Branching on symmetry in a 2-RDM bound: the π and unpaired electrons of the radical [CH2]C1=NB1

The radical C₂H₃BN (SMILES [CH2]C1=NB1, with its heavy atoms numbered from the left). It lies in the xy plane. Bond lengths in Å: C1–C2 1.30; C2–N 1.34; N–B 1.35; C2–B 1.62. We keep 5 electrons in 5 delocalized ROHF/6-31G orbitals of the doublet, named by their main parts, and freeze the other 22. Filled in the mean field: 1 = πz(N–B) + πz(C1–C2), 2 = πz(N–B) − πz(C1–C2). Half filled: 3 = p(C2) − sp(N) + p(B). Empty: 4 = πz*(N–B), 5 = πz*(C1–C2).

H = Σ h_pq E_pq + ½ Σ (pq|rs)(E_pq E_rs − δ_qr E_ps), where E_pq = a_p†a_q + b_p†b_q, and a and b annihilate up and down electrons. Our bounds are for this finite model, defined by these rounded integrals, with h_pq = h_qp, (pq|rs) = (qp|rs) = (rs|pq) and all others zero. All energies are in millihartree.
h11 = −1957, h22 = −1604, h33 = −1792, h44 = −1328, h55 = −1425, h12 = −67, h14 = −153, h15 = 87, h24 = −101, h25 = −160, h45 = −63
(11|11) = 430, (11|22) = 345, (11|33) = 393, (11|44) = 361, (11|55) = 378, (22|22) = 376, (22|33) = 314, (22|44) = 269, (22|55) = 398, (33|33) = 437, (33|44) = 360, (33|55) = 340, (44|44) = 457, (44|55) = 265, (55|55) = 487
(12|12) = 99, (13|13) = 13, (14|14) = 67, (15|15) = 69, (23|23) = 8, (24|24) = 34, (25|25) = 107, (34|34) = 12, (35|35) = 9, (45|45) = 14
(11|12) = 47, (11|14) = 59, (11|15) = −21, (11|24) = 38, (11|25) = 76, (11|45) = 23, (22|12) = −31, (22|14) = 35, (22|15) = 1, (22|24) = 23, (22|25) = −25, (22|45) = 10, (33|12) = 53, (33|14) = 48, (33|15) = −12, (33|24) = 33, (33|25) = 76, (33|45) = 23, (44|12) = 83, (44|14) = −13, (44|15) = 11, (44|24) = −9, (44|25) = 73, (44|45) = 3, (55|12) = −69, (55|14) = 30, (55|15) = −57, (55|24) = 15, (55|25) = −4
(12|14) = 29, (12|15) = 39, (12|24) = 23, (12|25) = 56, (12|45) = 21, (13|23) = 5, (13|34) = 4, (14|15) = 14, (14|24) = 47, (14|25) = 21, (14|45) = 27, (15|24) = 15, (15|25) = −37, (15|45) = 13, (23|34) = 5, (23|35) = 6, (24|25) = 11, (24|45) = 21, (25|45) = 10, (34|35) = 4

We want a narrow window on the energy E of the lowest doublet. Does symmetry help more than further positivity conditions? The variational 2-RDM (two-electron reduced density matrix) lower bound, or bootstrap, is a semidefinite program. Its unknowns are the one- and two-body moments (expectation values), and it minimizes ⟨H⟩ under conditions that the true state meets. The moments that it finds, the minimizer, need not be those of any state. They can be taken real, and averaged over spin rotations and the changes of orbitals' signs that leave H unchanged. For an open shell, averaging over rotations makes the program smaller but the bound weaker. We start with the sum rules ⟨N⟩ = 5, ⟨E_pq N⟩ = 5⟨E_pq⟩ and ⟨S²⟩ = ¾, and with ⟨O†O⟩ ≥ 0 for every O that removes two electrons (the P condition), adds two (Q) or moves one (G). Our plan from the start is to branch on a symmetry. In the first step we compare that with some cheap conditions, and then we set a target for the gap. At each later step we try further conditions, going on to larger ones, up to a limit, if none gains much. We shortlist them by their results, and from that list keep the cheapest that meets the target, or else the cheapest that gains at least three quarters as much as the best.

For orbital 1, say, α1 = a1†a1, β1 = b1†b1, α1′ = 1 − α1, n1 = E11, m1 = 2 − n1, q1 = n1 − 1, S1 is its spin, and z1, s1 and d1 project on zero, single and double occupation. A configuration lists the number of electrons in each orbital. The upper bound comes from a trial state, here the lowest doublet eigenvector, at −5573.729. Its main configurations, with their weights rounded down, are 22100 94.2%, 20102 2.1%, 11120 0.87%, 11102 0.60%, 02120 0.48%, 02102 0.30%. Numbers are computed in floating point unless they are called proved. Proved bounds are rounded outwards. Unproved energies and gains can be off by 1 in their last digit, as we round them so that they add up. Working uses the printed numbers, an expectation value given without working uses the unrounded moments, and a 0 may be a small number rounded.

Step 1. P, Q and G give −5579.117, which leaves a gap of 5.388. We show a few of the moments, rounded, in units of 10⁻⁴. We mostly pick ones that differ a lot from the trial state's, or that a test below depends on.
moment | meaning | trial state | minimizer
m2 | holes in orbital 2 | 737 | 1343
q3 | excess electrons in orbital 3 | 0 | 541
s3 | orbital 3 singly occupied | 10000 | 9449
z1 | orbital 1 empty | 90 | 207
S1·S2 | spin correlation of orbital 1 and orbital 2 | −133 | −109
E52 | an electron from orbital 2 to πz*(C1–C2) | 346 | 114
E51² | a pair from orbital 1 to πz*(C1–C2) | −1106 | −1780
Against the trial state, the minimizer changes the terms of H that move no electrons by +9.05. Among the others, it saves most on moving a pair from orbital 1 to πz*(C1–C2) (−4.65), then an electron from orbital 2 to πz*(C1–C2) (−4.03), then a pair from orbital 1 to πz*(N–B) (−2.08).

To find the numbered tests, we scan thousands of simple inequalities at the minimizer, and pick a few that it breaks, favouring short ones with a large estimated gain. For contrast, we sometimes add one that it meets.

(1) The spin of orbital 2 can couple to orbital 1 only while that holds one electron, and S1·S2 is −¾ in a singlet and ¼ in a triplet. So S1·S2 ≥ −¾ s1.
⟨¾ s1 + S1·S2⟩ = ¾(73) + (−109) ≈ −54, which is impossible. The trial state gives 13.3. Mixing in 54/67.3 ≈ 80% of the trial state would repair it, so alone it can close at most that much of the gap.

Erdahl's T2 condition is ⟨O†O + OO†⟩ ≥ 0 for any sum O of products of a creator followed by two annihilators. The three-body terms cancel. Braces limit O to some orbitals. Doublet or quartet limits O to that spin. We can ask that a few orbitals have a positive reduced density matrix, with only the electron numbers and spins that the other orbitals can complete. Its higher moments are new unknowns, shared with any other condition on those orbitals.
A condition's cost is its number of Lagrange multipliers: one for an equation or inequality, and r(r + 1)/2 for each spin block with r rows, which makes 1000 for P, Q and G. Its least eigenvalue is that of its matrix at the current minimizer, in the moments' units, with a row for each distinct product of operators. Its gain is the rise in the bound when we add it and solve again. A density matrix has a row for each allowed state. Higher moments are chosen to make the least eigenvalue as large as possible, even where kept conditions share them.
To search for good orbitals for a type of condition, we estimate the gains of many choices, solve with up to three of the most promising, and list the best. Other candidates may just take the orbitals of a numbered test. In all we solve with 11 conditions, and list 5.
condition | cost | least eigenvalue | gain
(1) alone | 1 | – | 0.167
density matrix of {1,2} | 15 | −9.7 | 0.179
T2 on {1,2} | 39 | −39 | 0.179
quartet T2 on {1,2,5} | 45 | −68 | 0.848
density matrix of {1,2,5} | 103 | −5.7 | 3.044

Now consider symmetry. Every term of H changes the number of electrons in {3} by an even amount, so an eigenstate can be taken to have a definite parity there, which is that of the number of singly occupied orbitals.
{3} is odd in the trial state, which requires −1 + s3 = 0. The minimizer has ⟨−1 + s3⟩ = −10000 + 9449 = −551, which shows that it mixes in the other parity.

We can add the density matrix of such a set with both parities, or branch: solve once with only its even states and once with only its odd ones, and take the lower of the two bounds.
orbitals | both parities | even | odd | gain
{3} | −5579.117 | −5550.631 | −5577.109 | 2.008
As planned, we branch on {3}, which gains less than the best of the conditions above, even though we put a low cap on their cost. Adding all of T1 instead, as defined below, would gain 4.964 at a cost of 875. The even branch is already above the trial state, so only the odd one needs more work, and its gap is 3.380. We set a target of 0.3. From now on, a density matrix keeps only the states that can occur in that branch.

Step 2.
moment | meaning | trial state | minimizer
z1 | orbital 1 empty | 90 | 163
m1n5 | holes in orbital 1 times electrons in πz*(C1–C2) | 310 | 560
S1·S3 | spin correlation of orbital 1 and orbital 3 | 7 | 101
S2·S3 | spin correlation of orbital 2 and orbital 3 | −16 | −184
E51² | a pair from orbital 1 to πz*(C1–C2) | −1106 | −1558

(2) W = S1·S2 − S1·S3 vanishes unless orbital 1 has an unpaired electron. If only orbital 2 has one too, W ≥ −¾, and if only 3 has, W ≥ −¼. If both have, W is 0 in the quartet and ±½√3 in the doublets. So, rounding down, W ≥ −⅞ s1.
⟨⅞ s1 + S1·S2 − S1·S3⟩ = ⅞(113) + (−91) − 101 ≈ −93, which is impossible. The trial state gives 31.

(3) X = α1′ + α2′ − α5 takes integer values, so X(X − 1) ≥ 0.
⟨½X(X − 1)⟩ = ⟨α5 + α1′α2′ − α1′α5 − α2′α5⟩ = 359 + 93 − 140 − 320 = −8, which is impossible. The trial state gives 4.5. So alone it can close at most 8/12.5 ≈ 64% of the gap.

T1 is like T2, but for products of three annihilators. Three sets in braces give the orbitals for each of O's three factors.
We solve with 12 conditions, and list 6.
condition | cost | least eigenvalue | gain
(3) alone | 1 | – | 0.080
density matrix of {1,2,3} | 25 | −21 | 0.158
T1 on {1,2,5} | 37 | −32 | 1.147
quartet T2 on {1,2,4,5}†{1,5}{2,5} | 78 | −47 | 0.816
density matrix of {1,2,5} | 91 | −7.7 | 1.861
T2 on {1,4,5}†{5}{1,2} | 99 | −34 | 0.454
We keep the density matrix of {1,2,5}, and the gap falls to 1.519.

Step 3.
moment | meaning | trial state | minimizer
S1·S3 | spin correlation of orbital 1 and orbital 3 | 7 | 46
S2·S3 | spin correlation of orbital 2 and orbital 3 | −16 | −102
S3·S5 | spin correlation of orbital 3 and πz*(C1–C2) | 3 | 79
E41² | a pair from orbital 1 to πz*(N–B) | −1428 | −1577
E31E23 | electrons from orbital 1 to orbital 3 and from orbital 3 to orbital 2 | −17 | −201

(4) Let T = S2 + S3 + S4, the spin of orbitals 2, 3 and 4, and X = s3 − s2 − s4. If just 3 is singly occupied, X = 1 and a spin is left over, so T² ≥ ¾. Otherwise X ≤ 0. So T² ≥ ¾X.
⟨T² − ¾X⟩ = ⟨(3/2) s2 + (3/2) s4 + 2 S2·S3 + 2 S2·S4 + 2 S3·S4⟩ = (3/2)(188) + (3/2)(72) + 2(−102) + 2(3) + 2(−27) = 138, so it holds. The trial state gives 359.

(5) This tests the amplitude for moving an electron from orbital 1 to orbital 2 with the T2 operators u = a3†a1a4, v = b3†b1a4, w = a3†a2a4 and x = b3†b2a4, writing (u,v) for ⟨u†v + vu†⟩.
(u,u) = ⟨α1α3′α4 + α1′α3α4′⟩ = ⟨α4 + α1′α3 − α1′α4 − α3α4⟩ = 230 + 84 − 133 − 106 = 75
(v,v) = ⟨β1β3′α4 + β1′β3α4′⟩ = ⟨α4 + β1′β3 − β1′α4 − β3α4⟩ = 230 + 84 − 120 − 124 = 70
(w,w) = ⟨α2α3′α4 + α2′α3α4′⟩ = ⟨α4 + α2′α3 − α2′α4 − α3α4⟩ = 230 + 229 − 115 − 106 = 238
(x,x) = ⟨β2β3′α4 + β2′β3α4′⟩ = ⟨α4 + β2′β3 − β2′α4 − β3α4⟩ = 230 + 229 − 117 − 124 = 218
(u,v) = ⟨a1†b3†b1a3⟩ = −31
(u,w) = ⟨−a2†a1α3 + a2†a1α4⟩ = −34 + (−96) = −130
(u,x) = ⟨a3†b2†b3a1⟩ = −66
(v,w) = ⟨a2†b3†b1a3⟩ = −66
(v,x) = ⟨−b2†b1β3 + b2†b1α4⟩ = −34 + (−96) = −130
(w,x) = ⟨a2†b3†b2a3⟩ = 68
For O = 2u + 2v + w + x, (O,O) = 4(75) + 4(70) + 238 + 218 + 8(−31) + 4(−130) + 4(−66) + 4(−66) + 4(−130) + 2(68) = −644, which is impossible. The trial state gives 231.

We solve with 10 conditions, and list 7.
condition | cost | least eigenvalue | gain
T1 on {1,2} | 3 | 9437 | 0.000
(5) with any coefficients | 10 | −66 | 0.095
T2 on {3}†{4}{1,2} | 13 | −66 | 0.095
(4) for every choice of orbitals | 30 | – | 0.000
quartet T2 on {1,2,4,5}†{1,5}{4,5} | 78 | −9.6 | 0.119
T1 on {3}{2,4}{1,2,4,5} | 93 | −127 | 0.503
T2 on {2,4,5}†{3}{4,5} | 99 | −131 | 0.326
We keep T1 on {3}{2,4}{1,2,4,5}, and the gap falls to 1.016.

Step 4. The unit is now 10⁻⁵.
moment | meaning | trial state | minimizer
d5 | πz*(C1–C2) doubly occupied | 3122 | 3292
S2·S3 | spin correlation of orbital 2 and orbital 3 | −164 | −400
S3·S5 | spin correlation of orbital 3 and πz*(C1–C2) | 34 | 460
E41² | a pair from orbital 1 to πz*(N–B) | −14279 | −15191
E52² | a pair from orbital 2 to πz*(C1–C2) | −28804 | −29567
Against the trial state, the minimizer changes the terms of H that move no electrons by +1.64. Among the others, it saves most on moving a pair from orbital 2 to πz*(C1–C2) (−0.82), then a pair from orbital 1 to πz*(N–B) (−0.61), then a pair from orbital 1 to πz*(C1–C2) (−0.61).

(6) The spin of orbital 3 can couple to πz*(C1–C2) only while that holds one electron. So S3·S5 ≤ ¼ s5.
⟨¼ s5 − S3·S5⟩ = ¼(493) − 460 ≈ −337, which is impossible. The trial state gives 127. So alone it can close at most 337/464 ≈ 73% of the gap.

(7) The spin of πz*(N–B) can't pair fully with orbital 3 and πz*(C1–C2) at once. They have spin j ≤ 1, and its product with a spin ½ is at least −(j + 1)/2. So S4·(S3 + S5) ≥ −s4.
⟨s4 + S3·S4 + S4·S5⟩ = 704 + (−344) + (−325) = 35, so it holds. The trial state gives 221.

We solve with 11 conditions, and list 6.
condition | cost | least eigenvalue | gain
(7) alone | 1 | – | 0.000
(6) alone | 1 | – | 0.031
T1 on {1,2} | 3 | 94416 | 0.000
quartet T2 on {1,2,4,5}†{1,5}{4,5} | 78 | −70 | 0.070
T2 on {2,4,5}†{3}{4,5} | 99 | −706 | 0.135
T1 on {1,4}{1,5}{1,2,4} | 101 | −105 | 0.312
We keep T1 on {1,4}{1,5}{1,2,4}, and the gap falls to 0.704.

Step 5. The unit is now 10⁻⁴.
moment | meaning | trial state | minimizer
d5 | πz*(C1–C2) doubly occupied | 312 | 324
S2·S3 | spin correlation of orbital 2 and orbital 3 | −16 | −31
S3·S5 | spin correlation of orbital 3 and πz*(C1–C2) | 3 | 29
E52² | a pair from orbital 2 to πz*(C1–C2) | −2880 | −2941
E32E53 | electrons from orbital 2 to orbital 3 and from orbital 3 to πz*(C1–C2) | −691 | −999

(8) This tests the amplitude for moving an electron from orbital 2 to πz*(C1–C2) with the T2 operators u = b5†a2a5, v = b4†a2a4, w = b1†a1a2 and x = b3†a3a5.
(u,u) = ⟨α2α5β5′ + α2′α5′β5⟩ = ⟨α5 − α2′α5 + α2′β5 − α5β5⟩ = 353 − 283 + 277 − 324 = 23
(v,v) = ⟨α2α4β4′ + α2′α4′β4⟩ = ⟨α4 − α2′α4 + α2′β4 − α4β4⟩ = 219 − 107 + 105 − 183 = 34
(w,w) = ⟨α1β1′α2 + α1′β1α2′⟩ = ⟨β1′ − α1′β1′ + α1′α2′ − β1′α2′⟩ = 190 − 97 + 12 − 97 = 8
(x,x) = ⟨α3β3′α5 + α3′β3α5′⟩ = ⟨β3 − α3β3 + α3α5 − β3α5⟩ = 5000 − 0 + 186 − 167 = 5019
(u,v) = ⟨−a4†b5†b4a5⟩ = −21
(u,w) = ⟨a1†b5†b1a5⟩ = 1
(u,x) = ⟨−a3†b5†b3a2⟩ = 270
(v,w) = ⟨a1†b4†b1a4⟩ = 6
(v,x) = 0
(w,x) = 0
For O = 19u + 12v − 8w − x, (O,O) = 361(23) + 144(34) + 64(8) + 5019 + 456(−21) − 304(1) − 38(270) − 192(6) − 24(0) + 16(0) = −2562, which is impossible. The trial state gives 4440. So alone it can close at most 2562/7002 ≈ 37% of the gap.

We solve with 15 conditions, and list 9.
condition | cost | least eigenvalue | gain
(8) alone | 1 | – | 0.030
(8) with any coefficients | 10 | −4.6 | 0.031
quartet T2 on {4,5}†{1,5}{4,5} | 21 | −0.79 | 0.002
T1 on {1,2,3} | 37 | 0 | 0.000
T2 on {2,4,5}†{3}{4,5} | 99 | −36 | 0.038
T1 on {2,4}{2,5}{1,2,4} | 101 | −4.1 | 0.071
T2 on {3}†{1,2,5}{2,4,5} | 126 | −31 | 0.213
density matrix of {2,3,4,5} | 171 | −2.4 | 0.494
T1 on {1,2,4,5} | 220 | −7.0 | 0.280
We keep the density matrix of {2,3,4,5}, and the gap falls to 0.210.

T2′ extends T2 by letting each of its two squares add its own single annihilators, on any of the same orbitals, to O.
That meets the target. Without branching, the same additions and the density matrix of {3} with both parities would leave 0.418. For comparison, the odd branch would leave 0.200 with all of T1 at a cost of 875, or 0.025 with all of T2′ at a cost of 10455.

For the member of the multiplet with Sz = S, which S₊ annihilates, instead of the average over rotations, P, Q and G alone would cost 2795 and leave an energy gap of 2.242.

For the conditions that we kept, the Lagrange multipliers write H as a constant plus terms with nonnegative expectation values (a sum-of-squares certificate, too long to print). Rounding them and the trial state, checking in exact arithmetic and rounding the result outwards proves that the even branch is at least −5550.632, and that −5573.939 ≤ E ≤ −5573.729.
Evaluating the certificate in the trial state shows where the remaining gap is, rounded so as to add up: 0.036 in P, 0.022 in Q, 0.055 in G, 0.029 in the density matrix of {1,2,5}, 0.030 in T1 on {3}{2,4}{1,2,4,5}, 0.025 in T1 on {1,4}{1,5}{1,2,4} and 0.013 in the density matrix of {2,3,4,5}. The other condition has under 0.001.